Ground-state energy in 6 dimensions of jellium with the Coulomb repulsion 1/r

Identical classical particles lie in 6 dimensions at mean density 1, with the pair energy v(r) = 1/r. A uniform neutralizing background removes the k = 0 Fourier component. Bound e₀, the infimum of the energy per particle e over all periodic configurations, with any cell and any number of particles in it.

Bounds are rounded outwards (lower ones down, upper ones up). Gaps come from the printed bounds.

The potential is a mixture of Gaussians, v = ∫ exp(−τr²) dμ with dμ = τ^(−1/2) dτ/√π. Each is positive and has a positive transform, so it contributes at least the larger of 0 and [(π/τ)³ − 1]/2, before the background is subtracted. So split v at τ = π into the narrow part s = erfc(√π r)/r and the wide part w, with ŵ(k) = ∫₀^π (π/τ)³ exp(−π²k²/τ) dμ. Poisson summation gives
e = b + ½ Σ n s(r) + ½ Σ m ŵ(k),
where n is the mean number of partners at distance r, m ≥ 0 is the Bragg intensity at |k| > 0 (1 for each reciprocal vector of a lattice), and transforms use exp(−2πik·x). Both sums are nonnegative, as in Onsager's argument, so e₀ ≥ b = [−ŝ(0) − w(0)]/2 = (−2/5 − 2)/2 = −6/5.

The lowest six of 8 crystals, with both sums taken over all shells and their tails bounded:
crystal | first two r (n) | ½ Σ n s | first two k (m) | ½ Σ m ŵ | e, at most
E₆* | 1.265 (54), 1.55 (72) | 0.03475 | 1.29 (72), 1.825 (270) | 0.04867 | −1.11658
E₆ | 1.29 (72), 1.825 (270) | 0.03432 | 1.265 (54), 1.55 (72) | 0.04962 | −1.11606
D₆⁺ | 1.225 (32), 1.414 (60) | 0.036473 | 1.225 (32), 1.414 (60) | 0.052565 | −1.11096
D₆* | 1.122 (12), 1.375 (64) | 0.040801 | 1.26 (60), 1.782 (252) | 0.055245 | −1.10395
D₆ | 1.26 (60), 1.782 (252) | 0.038374 | 1.122 (12), 1.375 (64) | 0.061005 | −1.10062
A₆* | 1.089 (14), 1.406 (42) | 0.050180 | 1.203 (42), 1.701 (210) | 0.068631 | −1.08118

The sums can't both be small. For any radial Schwartz function g, Σ n g(r) − Σ m ĝ(k) = ĝ(0) − g(0), so g ≤ s and ĝ ≥ −ŵ give Cohn and Kumar's bound e₀ ≥ b + [ĝ(0) − g(0)]/2. One shell, the same in r and k, satisfies this identity for every cubic in x = πr² times e⁻ˣ if 2x² − 15x + 20 = 0 and n = m = eˣ/((2/3)x − 1). The larger root is x = 5.766, so r = 1.3547 and n = 112.2. A cubic can thus gain at most (112.2/2)(0.0005052 + 0.0006963), which rounds up to 0.0675. With x = πr² and y = πk², the transform takes x, x², x³ times e⁻ˣ to 3 − y, 12 − 8y + y², 60 − 60y + 15y² − y³ times e⁻ʸ. So
g = (−0.111 + 0.00345x + 0.0279x² − 0.00354x³) e⁻ˣ has
ĝ = (0.02175 − 0.01425y − 0.0252y² + 0.00354y³) e⁻ʸ.
Interval arithmetic proves both inequalities for this pair, which gains 0.066375: e₀ ≥ −1.134.

Optimized polynomials, verified in the same way. Gaps are relative to the correlation energy, 1.117, by which the upper bound undercuts the 0 of uncorrelated particles. The shells (uncertified) are the first with a weight over 0.001 in the relaxed optimum, the cheapest n, m ≥ 0 that obey Poisson's formula to that degree. No configuration need have them.
degree | r (n) | k (m) | lower bound | gap | seconds
3 | 1.355 (112) | 1.355 (112) | −1.1326 | 1.4% | 0.04
7 | 1.321 (89), 2 (670) | 1.321 (89), 2 (670) | −1.12474 | 0.73% | 0.05
11 | 1.316 (86.1), 1.957 (518) | 1.317 (86.1), 1.957 (518) | −1.12371 | 0.64% | 0.06
19 | 1.315 (85.3), 1.943 (470) | 1.315 (85.3), 1.943 (470) | −1.12343 | 0.61% | 0.1
31 | 1.315 (85.3), 1.942 (467) | 1.315 (85.3), 1.942 (467) | −1.12341 | 0.61% | 0.1
So −1.12341 ≤ e₀ ≤ −1.11658.

On the E₆* crystal, the slack n (s − g)/2 or m (ŵ + ĝ)/2 of the last g is shared as 19.9% at r = 1.265, 53.3% at r = 1.55, 1.6% at r = 2.001, 6.6% at k = 1.29, 13.0% at k = 1.825, 2.8% at k = 2.235 and 2.8% farther out.

With the g of degree 31, Σ n (s − g) is at most twice the gap of 0.00683 in any configuration at least as good as the best crystal here. For r ≤ 1.05, s − g ≥ 0.0048, so a particle averages at most 2.9 partners there, where an ideal gas has 6.9.